Symmetry sectors of spinless fermions on an octahedron

The bonds ⟨ij⟩ are 1–2, 1–3, 1–4, 1–5, 2–3, 2–4, 2–6, 3–5, 3–6, 4–5, 4–6, 5–6. N fermions have H = Σ [V nᵢnⱼ − t(cᵢ†cⱼ + cⱼ†cᵢ)]. Enclose the lowest eigenvalue E₀, and find its symmetry, for
  (a) N = 3; t = −1; V = 6
  (b) N = 3; t = −1; V = 1

The distance from E₀ to the levels of any other sector is rounded down.

(a) Label each site by its occupation, and order the creation operators by site. A symmetry relabels them, and reordering gives a sign. Split the 20 states by their signs under the site swap (1 2)(3 4)(5 6), the site swap (1 5)(2 6)(3 4) and the site swap (1 6)(2 5)(3 4). In a sector, the amplitudes of a few configurations fix the rest, and each row below gives Hψ at one of them.

Sector (+ + +), on 110010: one level, 10.

Sector (+ + −), on 111000, 101100, 101010: [[18, −2, 0], [−2, 10, 2], [0, 2, 18]]. Its characteristic polynomial is x³ − 46x² + 676x − 3096 = (x − 18)(x² − 28x + 172). The lowest root is 14 − 2√6 ≈ 9.1010.

Sector (+ − +), on 111000, 101100, 101001: [[18, −2, −2], [−2, 12, 2], [−2, 2, 12]]. Its polynomial is x³ − 42x² + 564x − 2440 = (x − 10)(x² − 32x + 244). The factor x² − 32x + 244 first vanishes at 16 − 2√3 ≈ 12.54. The lowest root is 10.

Sector (+ − −), on 110010, 101010, 101001: [[12, 2, −2], [2, 18, 2], [−2, 2, 12]]. Its polynomial is x³ − 42x² + 564x − 2408 = (x − 14)(x² − 28x + 172). The lowest root is 14 − 2√6 ≈ 9.1010.

Sector (− + +), on 101100, 101010, 101001: [[12, 2, 2], [2, 18, 2], [2, 2, 12]]. Its polynomial is that of (+ − +).

Sector (− + −), on 111000, 110010, 101001: [[18, 2, −2], [2, 12, 2], [−2, 2, 12]]. Its polynomial is that of (+ − −).

Sector (− − +), on 111000, 110010, 101010: [[18, 2, 0], [2, 14, 2], [0, 2, 18]]. Each diagonal entry, less the sizes of the rest of its row, gives the start of a Gershgorin disc: 16, 10, 16. So no level is below 10.

Sector (− − −), on 101100: one level, 14.

So E₀ = 14 − 2√6 ≈ 9.1010, in sectors (+ + −), (+ − −) and (− + −). Every level of the other sectors is at least 0.89 higher. A bound from the fully symmetric sector alone would have been false.

(b) Split the 20 states by their signs under the site swap (1 2)(3 4)(5 6), the site swap (1 5)(2 6)(3 4) and the site swap (1 6)(2 5)(3 4).

Sector (+ + +), on 110010: one level, 0.

Sector (+ + −), on 111000, 101100, 101010: [[3, −2, 0], [−2, 0, 2], [0, 2, 3]]. Its polynomial is x³ − 6x² + x + 24 = (x − 3)(x² − 3x − 8). The lowest root is 3/2 − √41/2 ≈ −1.7016.

Sector (+ − +), on 111000, 101100, 101001: [[3, −2, −2], [−2, 2, 2], [−2, 2, 2]]. Its polynomial is x³ − 7x² + 4x = x(x² − 7x + 4). The factor x² − 7x + 4 first vanishes at 7/2 − √33/2 ≈ 0.63. The lowest root is 0.

Sector (+ − −), on 110010, 101010, 101001: [[2, 2, −2], [2, 3, 2], [−2, 2, 2]]. Its polynomial is x³ − 7x² + 4x + 32 = (x − 4)(x² − 3x − 8). The lowest root is 3/2 − √41/2 ≈ −1.7016.

Sector (− + +), on 101100, 101010, 101001: [[2, 2, 2], [2, 3, 2], [2, 2, 2]]. Its polynomial is that of (+ − +).

Sector (− + −), on 111000, 110010, 101001: [[3, 2, −2], [2, 2, 2], [−2, 2, 2]]. Its polynomial is that of (+ − −).

Sector (− − +), on 111000, 110010, 101010: [[3, 2, 0], [2, 4, 2], [0, 2, 3]]. Gershgorin's discs start at 1, 0, 1. So no level is below 0.

Sector (− − −), on 101100: one level, 4.

So E₀ = 3/2 − √41/2 ≈ −1.7016, in sectors (+ + −), (+ − −) and (− + −). Every level of the other sectors is at least 1.70 higher. A bound from the fully symmetric sector alone would have been false.